The order of the low levels of Li₂⁴⁺ beside two charges −1 (line, R = 0.8 bohr)

Two electrons move in the continuum around fixed point charges: Li(1), X(1), X(2) and Li(2) lie on a line in that order, with spacing R, where R = 0.8. In atomic units Ĥ = h₁ + h₂ + 1/r₁₂, with h = −∇²/2 − 3/r_Li(1) + 1/r_X(1) + 1/r_X(2) − 3/r_Li(2). Energies omit the Coulomb energy among the centres, −2·3/0.8 + 1/0.8 − 2·3/1.6 + 9/2.4 = −6.25. The point group is D∞h, of whose rotations about the z axis only multiples of 45° are used to sort the states. Levels are numbered 1¹Σg⁺, 2¹Σg⁺, … in each sector. How much of their order can be proved?

Bounds are rounded outwards (lower ones down, upper ones up). Gaps come from the printed numbers.

The states of h below −0.481 are counted by the eigenvalues above 1 of its Birman–Schwinger kernel. Expanding that in 2600 Sturmians, with a bound on the rest, shows that eigenvalue number 24 is at most 0.968, so there are only 23: 5×σg + 4×σu + 3×πu + 2×πg + δg + δu. Gaussian orbitals |i⟩ approximate those, and πu + 2×σg + 2×σu + πg more allow for correlation. Bounds on their residuals prove h ≥ Σ eᵢ|i⟩⟨i| − 0.481(1 − P), where P projects on all 31. These are the main ones used below, with their radius about the centre of |charge|, their mean inverse distance from each kind of centre (which shows where they sit) and their e:

orbital | √⟨r²⟩ | ⟨1/r_Li(1)⟩ | ⟨1/r_X(1)⟩ | e
1σg | 1.38 | 1.66 | 0.88 | −3.963
1σu | 1.39 | 1.68 | 0.87 | −3.931
1πu | 2.31 | 0.51 | 0.53 | −1.224
2σg | 2.55 | 0.53 | 0.49 | −1.217
2σu | 3.1 | 0.48 | 0.39 | −1.093
3σg | 2.8 | 0.49 | 0.52 | −1.022

Without repulsion a configuration has its bare energy, the sum of its e. A state with an electron outside P is only known to lie above −3.963 − 0.481 = −4.444, a ceiling on every bound from these orbitals. Bazley's projection restores part of the repulsion: by Cauchy–Schwarz, 1/r₁₂ is at least the operator that is (Q r₁₂ Q)⁻¹ on a set Q of configurations and 0 elsewhere, so that replacement lowers every level. Here Q holds all 961 products, and the true Ĥ in the same space gives upper bounds (91 s). Each gap is relative to the level's distance below the one-electron ion at −3.962.

level | leading configuration (uncertified) | its bare energy | lower | upper | gap
1¹Σg⁺ | (1σg)² 52% | −3.963 − 3.963 = −7.926 | −7.500 | −7.494 | 0.17%
1³Σu⁺ | 1σg 1σu over 99% | −3.963 − 3.931 = −7.894 | −7.499 | −7.493 | 0.17%
1¹Σu⁺ | 1σg 1σu 95% | −3.963 − 3.931 = −7.894 | −6.398 | −6.225 | 7.6%
2¹Σg⁺ | (1σu)² 50% | −3.931 − 3.931 = −7.862 | −6.397 | −6.224 | 7.6%
1³Σg⁺ | 1σg 2σg 65% | −3.963 − 1.217 = −5.180 | −4.830 | −4.825 | 0.58%
3¹Σg⁺ | 1σg 2σg 55% | −3.963 − 1.217 = −5.180 | −4.822 | −4.815 | 0.82%
2¹Σu⁺ | 1σu 2σg 45% | −3.931 − 1.217 = −5.148 | −4.816 | −4.810 | 0.71%
2³Σu⁺ | 1σu 2σg 54% | −3.931 − 1.217 = −5.148 | −4.815 | −4.810 | 0.59%
1³Πu | 1σg 1πu 85% | −3.963 − 1.224 = −5.187 | −4.788 | −4.776 | 1.5%
1¹Πu | 1σg 1πu 83% | −3.963 − 1.224 = −5.187 | −4.778 | −4.765 | 1.6%
1¹Πg | 1σu 1πu 78% | −3.931 − 1.224 = −5.155 | −4.761 | −4.749 | 1.5%
1³Πg | 1σu 1πu 81% | −3.931 − 1.224 = −5.155 | −4.760 | −4.749 | 1.4%
2³Σg⁺ | 1σu 2σu 39% | −3.931 − 1.093 = −5.024 | −4.662 | −4.649 | 1.9%
3³Σu⁺ | 1σu 2σg 41% | −3.931 − 1.217 = −5.148 | −4.656 | −4.643 | 1.9%
4¹Σg⁺ | 1σg 3σg 33% | −3.963 − 1.022 = −4.985 | −4.629 | −4.600 | 4.5%
3¹Σu⁺ | 1σu 2σg 39% | −3.931 − 1.217 = −5.148 | −4.620 | −4.587 | 5.3%

The same calculation puts every other level at −4.522 or above, so exactly 7·1 + 2·2 + 5·3 + 2·6 = 38 states lie lower, counting each level's spin and spatial degeneracy. The proved order is {1¹Σg⁺, 1³Σu⁺} < {1¹Σu⁺, 2¹Σg⁺} < 1³Σg⁺ < {3¹Σg⁺, 2¹Σu⁺, 2³Σu⁺} < {1³Πu, 1¹Πu} < {1¹Πg, 1³Πg} < {2³Σg⁺, 3³Σu⁺} < {4¹Σg⁺, 3¹Σu⁺}, with overlapping enclosures in braces. Repulsion puts 2³Σu⁺ below 1¹Πu, although 1σu 2σg starts 0.039 above 1σg 1πu.

Separate Temple–Lehmann bounds with correlated Gaussians narrow 1¹Σg⁺ to [−7.4946760, −7.4946382], 1³Σu⁺ to [−7.4936737, −7.4936593] and 1¹Σu⁺ to [−6.2437403, −6.2437196]. That sharpens the order to 1¹Σg⁺ < 1³Σu⁺ < {2¹Σg⁺, 1¹Σu⁺} < 1³Σg⁺ < {3¹Σg⁺, 2¹Σu⁺, 2³Σu⁺} < {1³Πu, 1¹Πu} < {1¹Πg, 1³Πg} < {2³Σg⁺, 3³Σu⁺} < {4¹Σg⁺, 3¹Σu⁺}.

Where one configuration makes up at least half of both a triplet and a singlet of the same symmetry, the best of these enclosures test Hund's rule. The means are those of the pure configuration in each spin:

configuration | levels | ⟨r₁₂⟩ | ⟨1/r₁₂⟩ | singlet − triplet | lower level
1σg 1σu | 1³Σu⁺, 1¹Σu⁺ | 2.59, 0.757 | 0.400, 1.82 | [1.2499190, 1.2499541] | triplet
1σg 2σg | 1³Σg⁺, 3¹Σg⁺ | 2.71, 2.69 | 0.437, 0.501 | [0.003, 0.015] | triplet
1σg 1πu | 1³Πu, 1¹Πu | 2.53, 2.47 | 0.475, 0.516 | [−0.002, 0.023] | undecided
1σu 1πu | 1³Πg, 1¹Πg | 2.51, 2.49 | 0.479, 0.511 | [−0.012, 0.011] | undecided